A stack of four layers of electrons

Fermions with the Coulomb interaction fill parallel planes, each with density 1/(πr_s²) and a neutralizing background in that plane, with no tunnelling. In Hartree units, we bound the ground-state energy per particle, ε, for d = 10, 20 and 40.

Layer | Height z | Charge | r_s | Flavours | Principal masses
1 | 0 | −1 | 15 | 6 | 1
2 | d | −1 | 15 | 2 | 0.5, 2.5
3 | 2d | −1 | 20 | 2 | 1, 2
4 | 3d | −1 | 15 | 4 | 1

Bounds on ε are rounded outwards (lower ones down, upper ones up). Gaps and the trial's gain come from the printed numbers.

A layer with ν flavours has kinetic energy at least t = 1/(ν m r_s²), and its Fermi sea has the exchange energy −8/(3π√ν r_s), with m the masses' geometric mean and exchange reduced by the ellipse. From above, each layer is independently a sea, a polarized sea or a crystal (a polarized determinant of Gaussians on a triangular lattice). Let x be its share of the particles.

Layer | Share x | t | Exchange | Best state | Kinetic | Potential
1 | 16/57 | 0.000741 | −0.0231 | crystal | 0.00890 | −0.06627
2 | 16/57 | 0.00199 | −0.0385 | crystal | 0.00923 | −0.06495
3 | 9/57 | 0.000884 | −0.0298 | crystal | 0.00444 | −0.05065
4 | 16/57 | 0.00111 | −0.0283 | crystal | 0.00890 | −0.06627
So Σxt = 0.00122 and ε ≤ −0.0551.

From below (Onsager, Lieb–Narnhofer), smear each charge of layer i, and its background, over a ball of radius Rᵢ, and let zᵢⱼ be the layers' distances. By Newton's theorem that can only lower repulsion. The smeared energy is positive, once the self-energies 3x/(5R) are added. A sheet's potential is −2πn|z|, so unsmearing the backgrounds costs xᵢ⟨|zᵢⱼ + h − h′| − zᵢⱼ⟩/r_s,j² for each ordered pair of layers, h and h′ being heights in their balls. Within a layer that's 18xR/(35r_s²). For hollow shells 3/5 and 18/35 become 1/2 and 2/3.

d = 10 | 1 | 2 | 3 | 4
R | 13.2 | 12.3 | 13 | 14.1
R/r_s | 0.88 | 0.82 | 0.65 | 0.94
self-energy | 0.01276 | 0.01369 | 0.00729 | 0.01194
own background | 0.00847 | 0.00789 | 0.00264 | 0.00905
The overlap 1–2 (13.2 + 12.3 > 10) costs 0.00200, 3–4 (13 + 14.1 > 10) costs 0.00141, 2–3 (12.3 + 13 > 10) costs 0.00109, 2–4 (12.3 + 14.1 > 20) costs 0.00003 and 1–3 (13.2 + 13 > 20) costs 0.00001. So ε ≥ 0.00122 − 0.04568 − 0.02805 − 0.00454, which certifies −0.0771.

d = 20 | 1 | 2 | 3 | 4
R | 15.5 | 15 | 17.6 | 15.6
R/r_s | 1.0 | 1.0 | 0.88 | 1.0
self-energy | 0.01087 | 0.01123 | 0.00538 | 0.01080
own background | 0.00994 | 0.00962 | 0.00357 | 0.01001
The overlap 3–4 (17.6 + 15.6 > 20) costs 0.00021, 2–3 (15 + 17.6 > 20) costs 0.00018 and 1–2 (15.5 + 15 > 20) costs 0.00017. So ε ≥ 0.00122 − 0.03828 − 0.03314 − 0.00056, which certifies −0.0708.

d = 40 | 1 | 2 | 3 | 4
R | 16.2 | 16.2 | 21.6 | 16.2
R/r_s | 1.1 | 1.1 | 1.1 | 1.1
self-energy | 0.01040 | 0.01040 | 0.00439 | 0.01040
own background | 0.01039 | 0.01039 | 0.00438 | 0.01039
No two layers' balls overlap. So ε ≥ 0.00122 − 0.03559 − 0.03555, which certifies −0.0700.

ε ≥ | d = 10 | d = 20 | d = 40
equal shells | −0.0807 (R = 10.4) | −0.0737 (R = 12.6) | −0.0731 (R = 13.5)
unequal shells | −0.0806 | −0.0735 | −0.0728
unequal balls | −0.0771 | −0.0708 | −0.0700
best gap/0.0563, the trial's gain over Σxt | 39% | 28% | 26%